Temple and Lehmann bounds for a Coulomb-plus-square-root potential for bottom–charm mesons in the s wave

In the continuum in three dimensions, H = −0.4∇² + V(r), in GeV and GeV⁻¹, for a reduced mass of 1.25, with V(r) = −0.2/r + 0.7√r. Bound the lowest level E with ℓ = 0, using N-term polynomials in r times r e^(−0.9r) or in r² times r e^(−0.25r²) as reduced radial functions. Errors are relative to the kinetic energy.

Bounds are rounded outwards (lower ones down, upper ones up), and Temple's parameter ρ is rounded down. Errors and the gap come from the printed numbers.

Temple's bound, E ≥ ⟨H⟩ − σ²/(ρ − ⟨H⟩) with σ² = ⟨H²⟩ − ⟨H⟩², follows from (H − E)(H − ρ) ≥ 0. It needs a ρ above ⟨H⟩ and no higher than the rest of this sector's spectrum. Interval arithmetic shows V ≥ 1.6341 − 0.0084084/sinh²(0.35r) − 1.3076189 sech²(0.35r). That Pöschl–Teller potential, a constant plus 0.4[α²s(s − 1)/sinh²(αr) − α²b(b + 1) sech²(αr)] with α = 0.35, s = 0.78 and b = 4.69, adds 0.4[−α²(b − s − 2n)²] to that constant for n nodes. It therefore has its second level at 1.6341 + 0.4[−(0.35·1.91)²] ≈ 1.4553, so take ρ = 1.45. For reference, node counting gives 0.990661146 < E < 0.990661147, with a kinetic energy near 0.299. The tables give the N-term Ritz upper bound, that state's variance and Temple bound, and Lehmann's lower bound. Brackets give errors from the middle of the node count's interval.

For u = r e^(−0.9r), Hu/u = 0.52/r − 0.324 + 0.7√r. ⟨1/r⟩ = 0.9 and ⟨√r⟩ = 5√5 √π/16 ≈ 1.23854, so ⟨H⟩ ≈ 1.01098. The square is 0.2704/r² − 0.33696/r + 0.728/√r + 0.104976 − 0.4536√r + 0.49r, so ⟨H²⟩ ≈ 0.438048 − 0.303264 + 0.649193 + 0.104976 − 0.561802 + 0.816667 ≈ 1.14382 and σ² ≈ 0.12174. Temple subtracts 0.12174/0.43902 ≈ 0.2773.
With u normalized and ru added, the matrices of 1, H and H² are S ≈ [[1, 1.66667], [1.66667, 3.7037]], H ≈ [[1.01098, 1.66579], [1.66579, 4.28114]] and G ≈ [[1.14382, 1.49332], [1.49332, 5.46057]]. From the unrounded entries, Ritz's equation is λ² − 2.67070λ + 1.67755 ≈ 0. Lehmann's bound, the best Temple bound in the span, is the root below ρ of det(G − ρH − λ(H − ρS)), here λ² − 8.24449λ + 7.11957 ≈ 0.
N | Ritz | its σ² | its Temple bound | Lehmann
1 | 1.011 (6.8%) | 0.122 | 0.733 (86%) | 0.733 (86%)
2 | 1.011 (6.8%) | 0.0993 | 0.784 (69%) | 0.980 (3.6%)
3 | 0.99385 (1.1%) | 0.00906 | 0.973 (5.9%) | 0.9888 (0.62%)
4 | 0.99080 (0.046%) | 0.00104 | 0.9885 (0.72%) | 0.99011 (0.18%)
6 | 0.990703 (0.014%) | 0.0003964 | 0.98983 (0.28%) | 0.99051 (0.051%)
8 | 0.99066157 (0.00014%) | 0.0000206 | 0.990616 (0.015%) | 0.990650 (0.0037%)
At N = 8 (80 ms), the Ritz state's innermost 1% of probability carries 92% of σ², and its outermost 1% carries 1%. The node count's ρ = 1.504 would take Lehmann's bound to 0.9906561 (0.0017%).

For u = r e^(−0.25r²), Hu/u = −0.2/r + 0.6 + 0.7√r − 0.1r². ⟨1/r⟩ = √2/√π ≈ 0.7978846, ⟨√r⟩ ≈ 1.233268 and ⟨r²⟩ = 3, so ⟨H⟩ ≈ 1.003711. The square is 0.04/r² − 0.24/r − 0.28/√r + 0.36 + 0.84√r + 0.53r − 0.12r² − 0.14r^(5/2) + 0.01r⁴, so ⟨H²⟩ ≈ 0.040000 − 0.191492 − 0.240811 + 0.360000 + 1.035945 + 0.845758 − 0.360000 − 0.604302 + 0.150000 ≈ 1.03510 and σ² ≈ 0.02766. Temple subtracts 0.02766/0.4463 ≈ 0.06198.
Adding r²u gives S ≈ [[1, 3], [3, 15]], H ≈ [[1.00371, 3.00235], [3.00235, 18.6417]] and G ≈ [[1.0351, 3.06315], [3.06315, 25.017]]. From the unrounded entries, Ritz's equation is λ² − 2.61387λ + 1.61612 ≈ 0. Lehmann's is λ² − 2.96710λ + 1.90840 ≈ 0.
N | Ritz | its σ² | its Temple bound | Lehmann
1 | 1.004 (4.5%) | 0.0277 | 0.941 (17%) | 0.941 (17%)
2 | 1.0037 (4.4%) | 0.0276 | 0.941 (17%) | 0.942 (16%)
3 | 0.9940 (1.1%) | 0.0169 | 0.956 (12%) | 0.964 (8.9%)
4 | 0.9934 (0.92%) | 0.0158 | 0.958 (11%) | 0.964 (8.9%)
6 | 0.9919 (0.41%) | 0.0121 | 0.965 (8.6%) | 0.971 (6.6%)
8 | 0.99138 (0.24%) | 0.0101 | 0.969 (7.2%) | 0.973 (5.9%)
At N = 8 (0.1 s), the Ritz state's innermost 1% of probability carries 77% of σ², and its outermost 1% carries 2%.

With ρ = 1.45, the tables give at best 0.990650 ≤ E ≤ 0.99066157, a gap of 0.0039%.